3-state Potts chain, with J₁, J₂, J₃ and h

Each site of an infinite chain has a colour s, which is a, b or c. The energy is the sum over i of w = J₁δ(sᵢ₋₁, sᵢ) + J₂δ(sᵢ₋₂, sᵢ) + J₃δ(sᵢ₋₃, sᵢ) − hδ(sᵢ, a). Bound the least energy per site, E₀, over all sequences, for (J₁, J₂, J₃, h) = (−3, 1, 3, 5), (−1, 2, 3, 7) and (5, 2, −5, 8).

The colours other than a are equivalent, so after each step they are renamed in order of first appearance in the state. A sequence is a walk v → v′ on 14 states, the last three symbols, and w(x) is the cost of appending x. For any function u, u(v′) − u(v) telescopes, so E₀ ≥ min [w + u(v′) − u(v)] over all steps. Any cycle's mean cost is an upper bound, and the best u reaches the minimum mean cycle.

For (−3, 1, 3, 5), no step is cheaper than appending a to bba, so E₀ ≥ −3 − 5 = −8. Howard's policy iteration chooses one step p from each state, at first the cheapest. It keeps the best cycle, reroutes the states that miss it, and solves u(v) = w − (cycle mean) + u(v′) along p. The next round takes the steps of least w + u(v′). The table gives each round's p, after rerouting, and its u.

v | w(a) | w(b) | w(c) | p₁ | u₁ | p₂ | u₂ | p₃ | u₃
aaa | −4 | 0 | 0 | a | 0 | a | 0 | b | 0
aab | −1 | −3 | 0 | b | −4 | b | −5 | b | −25/6
aba | −5 | 1 | 0 | a | −4 | a | −4 | a | −11/3
abb | −2 | −2 | 0 | a | −5 | b | −6 | b | −16/3
abc | −2 | 1 | −3 | c | −7 | c | −7 | c | −19/3
baa | −7 | 3 | 0 | a | −3 | a | −3 | a | −17/6
bab | −4 | 0 | 0 | a | −4 | a | −4 | a | −7/2
bac | −4 | 3 | −3 | a | −4 | a | −4 | c | −25/6
bba | −8 | 4 | 0 | a | −7 | a | −7 | a | −20/3
bbb | −5 | 1 | 0 | a | −8 | a | −8 | a | −15/2
bbc | −5 | 4 | −3 | a | −8 | a | −8 | a | −15/2
bca | −8 | 3 | 1 | a | −7 | a | −7 | a | −20/3
bcb | −5 | 0 | 1 | a | −8 | a | −8 | a | −15/2
bcc | −5 | 3 | −2 | a | −8 | a | −8 | a | −15/2

Gaps are relative to the full range of the energy per site, from the minimum to the maximum mean cycle, 13/2.
Round 1: repeating (a) gives E₀ ≤ −4. The worst step, abb → bbb, gives E₀ ≥ −2 − 8 + 5 = −5, a gap of 15%.
Round 2: repeating (a) gives E₀ ≤ −4. A worst step, aaa → aab, gives E₀ ≥ −5, a gap of 15%.
Round 3: repeating (aaabbb) gives E₀ ≤ −25/6. Take u = u₃. Then no excess Δ = w + u(v′) − u(v) + 25/6 is negative:

v | u | Δ(a) | Δ(b) | Δ(c)
aaa | 0 | 1/6 | 0 | 0
aab | −25/6 | 11/3 | 0 | 2
aba | −11/3 | 0 | 16/3 | 11/3
abb | −16/3 | 5/6 | 0 | 2
abc | −19/3 | 11/6 | 4 | 0
baa | −17/6 | 0 | 35/6 | 17/6
bab | −7/2 | 0 | 7/3 | 4/3
bac | −25/6 | 2/3 | 5 | 0
bba | −20/3 | 0 | 34/3 | 20/3
bbb | −15/2 | 0 | 31/6 | 25/6
bbc | −15/2 | 0 | 49/6 | 7/6
bca | −20/3 | 0 | 29/3 | 25/3
bcb | −15/2 | 0 | 25/6 | 31/6
bcc | −15/2 | 0 | 43/6 | 13/6

Δ vanishes along bbb → bba → baa → aaa → aab → abb → bbb, which repeats (aaabbb), so E₀ = (4J₁ + 2J₂ − 3h)/6 = −25/6. In all, 7 steps on 6 states lie on such cycles. The largest eigenvalue of their adjacency matrix is the root 1.1225 of x⁶ − 2, whose logarithm, 0.116, is the residual entropy per site. Now vary h alone. As E₀ is concave, certificates at the crossings and limits (not shown) prove the whole table.

a ground state | E₀ | range
(bbbccc) | −5/3 | h ≤ 0
(aaabbb) | (−10 − 3h)/6 | 0 ≤ h ≤ 16/3
(a) | 1 − h | h ≥ 16/3

For (−1, 2, 3, 7), no step is cheaper than appending a to bba, so E₀ ≥ −1 − 7 = −8.

v | w(a) | w(b) | w(c) | p₁ | u₁ | p₂ | u₂
aaa | −3 | 0 | 0 | a | 0 | b | 0
aab | −2 | −1 | 0 | a | −4 | b | −19/5
aba | −5 | 2 | 0 | a | −5 | a | −17/5
abb | −4 | 1 | 0 | a | −9 | a | −33/5
abc | −4 | 2 | −1 | a | −9 | c | −34/5
baa | −6 | 3 | 0 | a | −3 | a | −11/5
bab | −5 | 2 | 0 | a | −7 | a | −23/5
bac | −5 | 3 | −1 | a | −7 | a | −23/5
bba | −8 | 5 | 0 | a | −8 | a | −32/5
bbb | −7 | 4 | 0 | a | −12 | a | −48/5
bbc | −7 | 5 | −1 | a | −12 | a | −48/5
bca | −8 | 3 | 2 | a | −8 | a | −32/5
bcb | −7 | 2 | 2 | a | −12 | a | −48/5
bcc | −7 | 3 | 1 | a | −12 | a | −48/5

Gaps are relative to the full range, 39/5.
Round 1: repeating (a) gives E₀ ≤ −3. The worst step, aab → abb, gives E₀ ≥ −1 − 9 + 4 = −6, a gap of 38%.
Round 2: repeating (aaabb) gives E₀ ≤ −19/5. Take u = u₂. Then no excess Δ = w + u(v′) − u(v) + 19/5 is negative:

v | u | Δ(a) | Δ(b) | Δ(c)
aaa | 0 | 4/5 | 0 | 0
aab | −19/5 | 11/5 | 0 | 4/5
aba | −17/5 | 0 | 23/5 | 13/5
abb | −33/5 | 0 | 9/5 | 4/5
abc | −34/5 | 1/5 | 3 | 0
baa | −11/5 | 0 | 26/5 | 11/5
bab | −23/5 | 0 | 19/5 | 8/5
bac | −23/5 | 0 | 23/5 | 4/5
bba | −32/5 | 0 | 53/5 | 28/5
bbb | −48/5 | 0 | 39/5 | 19/5
bbc | −48/5 | 0 | 44/5 | 14/5
bca | −32/5 | 0 | 43/5 | 38/5
bcb | −48/5 | 0 | 29/5 | 29/5
bcc | −48/5 | 0 | 34/5 | 24/5

Δ vanishes along abb → bba → baa → aaa → aab → abb, which repeats (aaabb), so E₀ = (3J₁ + J₂ + J₃ − 3h)/5 = −19/5. In all, 6 steps on 5 states lie on such cycles. The largest eigenvalue of their adjacency matrix is the root 1.1487 of x⁵ − 2, whose logarithm, 0.139, is the residual entropy per site. Now vary h alone.

a ground state | E₀ | range
(bbbccc) | 0 | h ≤ −2
(abbcc) | (−2 − h)/5 | −2 ≤ h ≤ −3/4
(aabbcc) | (−3 − 2h)/6 | −3/4 ≤ h ≤ 3/2
(aabbc) | (−2 − 2h)/5 | 3/2 ≤ h ≤ 7/3
(aaabbc) | (−1 − 3h)/6 | 7/3 ≤ h ≤ 17/3
(aaabb) | (2 − 3h)/5 | 17/3 ≤ h ≤ 9
(a) | 4 − h | h ≥ 9

For (5, 2, −5, 8), no step is cheaper than appending a to abb, so E₀ ≥ −5 − 8 = −13.

v | w(a) | w(b) | w(c) | p₁ | u₁
aaa | −6 | 0 | 0 | b | 8
aab | −11 | 5 | 0 | a | 0
aba | −8 | 2 | 0 | a | 3
abb | −13 | 7 | 0 | a | 3
abc | −13 | 2 | 5 | a | 3
baa | −1 | −5 | 0 | b | 3
bab | −6 | 0 | 0 | a | 5
bac | −6 | −5 | 5 | a | 5
bba | −3 | −3 | 0 | a | 8
bbb | −8 | 2 | 0 | a | 8
bbc | −8 | −3 | 5 | a | 8
bca | −3 | −5 | 2 | b | 8
bcb | −8 | 0 | 2 | a | 8
bcc | −8 | −5 | 7 | a | 8

Round 1: repeating (aab) gives E₀ ≤ −8. Take u = u₁. Then no excess Δ = w + u(v′) − u(v) + 8 is negative:

v | u | Δ(a) | Δ(b) | Δ(c)
aaa | 8 | 2 | 0 | 0
aab | 0 | 0 | 16 | 11
aba | 3 | 0 | 12 | 10
abb | 3 | 0 | 20 | 13
abc | 3 | 0 | 15 | 18
baa | 3 | 12 | 0 | 5
bab | 5 | 0 | 6 | 6
bac | 5 | 0 | 1 | 11
bba | 8 | 0 | 2 | 5
bbb | 8 | 0 | 10 | 8
bbc | 8 | 0 | 5 | 13
bca | 8 | 0 | 0 | 7
bcb | 8 | 0 | 8 | 10
bcc | 8 | 0 | 3 | 15

Δ vanishes along aab → aba → baa → aab, which repeats (aab), so E₀ = (J₁ + J₂ + 3J₃ − 2h)/3 = −8. No other cycle ties. Now vary h alone.

a ground state | E₀ | range
(bbc) | −8/3 | h ≤ −7
(abc) | (−15 − h)/3 | −7 ≤ h ≤ 7
(aab) | (−8 − 2h)/3 | 7 ≤ h ≤ 14
(a) | 2 − h | h ≥ 14